Building the Kantorovich potential of four atoms on 10 sites of a kagome lattice

A finite lattice model has four atoms, at most one per site. Along two unit vectors at 60°, the sites are A (1,0), B (2,0), C (3,0), D (1,1), E (3,1), F (0,2), G (1,2), H (3,2), J (1,3), K (0,4):

  A B C
   D   E
  F G   H
     J
    K

The soft-core pair energy 200/(1 + r⁶/64) is rounded to w = 197, 141, 100, 31, 16, 7, 6 at squared distances r² = 1, 3, 4, 7, 9, 12, 13. The mean occupations are ρ = A 0.8, B 0.8, C 0.4, D 0.6, E 0.2, F 0.4, G 0.2, H 0.2, J 0.2, K 0.2. A plan is a mixture of configurations (lists of occupied sites) with these means, and V is the least mean repulsion of any plan. No quantum state with these occupations has less.

The pair energies are
    B   C   D   E   F   G   H   J   K
A 197 100 197  31 141 100   7  16   6
B     197 197 141 100 141  31  31   7
C         141 197  31 100 100  31   6
D             100 197 197  31 100  31
E                  31 141 197 100  16
F                     197  16 141 100
G                         100 197 141
H                             141  31
J                                 197

Given any potential u on the sites, call a configuration's repulsion minus its sum of u its net energy. If c is the lowest of the 210 net energies, averaging gives V ≥ c + Σ u_i ρ_i. Start from u = 0. The lowest configuration is ACHK, so V ≥ c = 100 + 7 + 6 + 100 + 6 + 31 = 250.

If every lowest configuration has at most k atoms in a set S, but ρ(S) > k, raising u on S by δ gains δ(ρ(S) − k), until a fuller configuration ties. Each step scans many sets for an S with a large gain. It lists the configurations that are lowest, then one that ties with them soonest and its present net energy.
1. S = ABCDG has ρ = 2.8 but gets 2 from ACHK. ACGK has 3 there, at 453, so δ = 203. Now u = (203, 203, 203, 203, 0, 0, 203, 0, 0, 0), c = −156, V ≥ 412.4.
2. S = ABDEFG has ρ = 3 but gets at most 2 from ACGK, ACHK. ABGH has 3 there, at 576 − 203 − 203 − 203 = −33, so δ = 123. Now u = (326, 326, 203, 326, 123, 123, 326, 0, 0, 0), c = −402, V ≥ 535.4.
3. S = BCDEFHJ has ρ = 2.8 but gets at most 2 from ABGH, ACGK. BDHK has 3 there, at 328 − 326 − 326 = −324, so δ = 78. Now u = (326, 404, 281, 404, 201, 201, 326, 78, 78, 0), c = −558, V ≥ 597.8.
4. S = BCDEFGJ has ρ = 2.8 but gets 2 from ABGH, BDHK. ABCJ has 3 there, at 572 − 326 − 404 − 281 − 78 = −517, so δ = 41. Now u = (326, 445, 322, 445, 242, 242, 367, 78, 119, 0), c = −640, V ≥ 630.6.
5. S = ABDFGJK has ρ = 3.2 but gets 3 from ABCJ, ABGH, BDEK, BDHK. ABDJ has 4 there, at 738 − 326 − 445 − 445 − 119 = −597, so δ = 43. Now u = (369, 488, 322, 488, 242, 285, 410, 78, 162, 43), c = −769, V ≥ 639.2.
6. S = AF has ρ = 1.2 but gets at most 1 from ABCJ, ABDJ, ABGH, BDEK, BDHK. ABEF has 2 there, at 641 − 369 − 488 − 242 − 285 = −743, so δ = 26. Now u = (395, 488, 322, 488, 242, 311, 410, 78, 162, 43), c = −795, V ≥ 644.4.
7. S = ABCDFGK has ρ = 3.4 but gets 3 from ABCJ, ABDJ, ABEF, ABGH. ABCG has 4 there, at 835 − 395 − 488 − 322 − 410 = −780, so δ = 15. Now u = (410, 503, 337, 503, 242, 326, 425, 78, 162, 58), c = −840, V ≥ 650.4.
8. S = BCDFHK has ρ = 2.6 but gets 2 from ABCG, ABCJ, ABDJ, ABEF, ABGH, ACDG. ABDK has 3 there, at 635 − 410 − 503 − 503 − 58 = −839, so δ = 1. Now u = (410, 504, 338, 504, 242, 327, 425, 79, 162, 59), c = −842, V ≥ 651.

The lowest configurations can now be mixed into ρ, and such a plan attains the bound:
probability | configuration | repulsion | sum of u
0.2 | ABCJ | 197 + 100 + 16 + 197 + 31 + 31 = 572 | 1414
0.2 | ABDK | 197 + 197 + 6 + 197 + 7 + 31 = 635 | 1477
0.2 | ABEF | 197 + 31 + 141 + 141 + 100 + 31 = 641 | 1483
0.2 | ACDG | 100 + 197 + 100 + 141 + 100 + 197 = 835 | 1677
0.2 | BDFH | 197 + 100 + 31 + 197 + 31 + 16 = 572 | 1414
Hence V = 0.2·572 + 0.2·635 + 0.2·641 + 0.2·835 + 0.2·572 = 651, which is 183.24 below the mean field, Σ_{i<j} w_ij ρ_i ρ_j = 834.24. Relative to that 183.24, the gap was 219% initially, 63% after step 2, 11% after step 4, 3.6% after step 6 and 0.33% after step 7.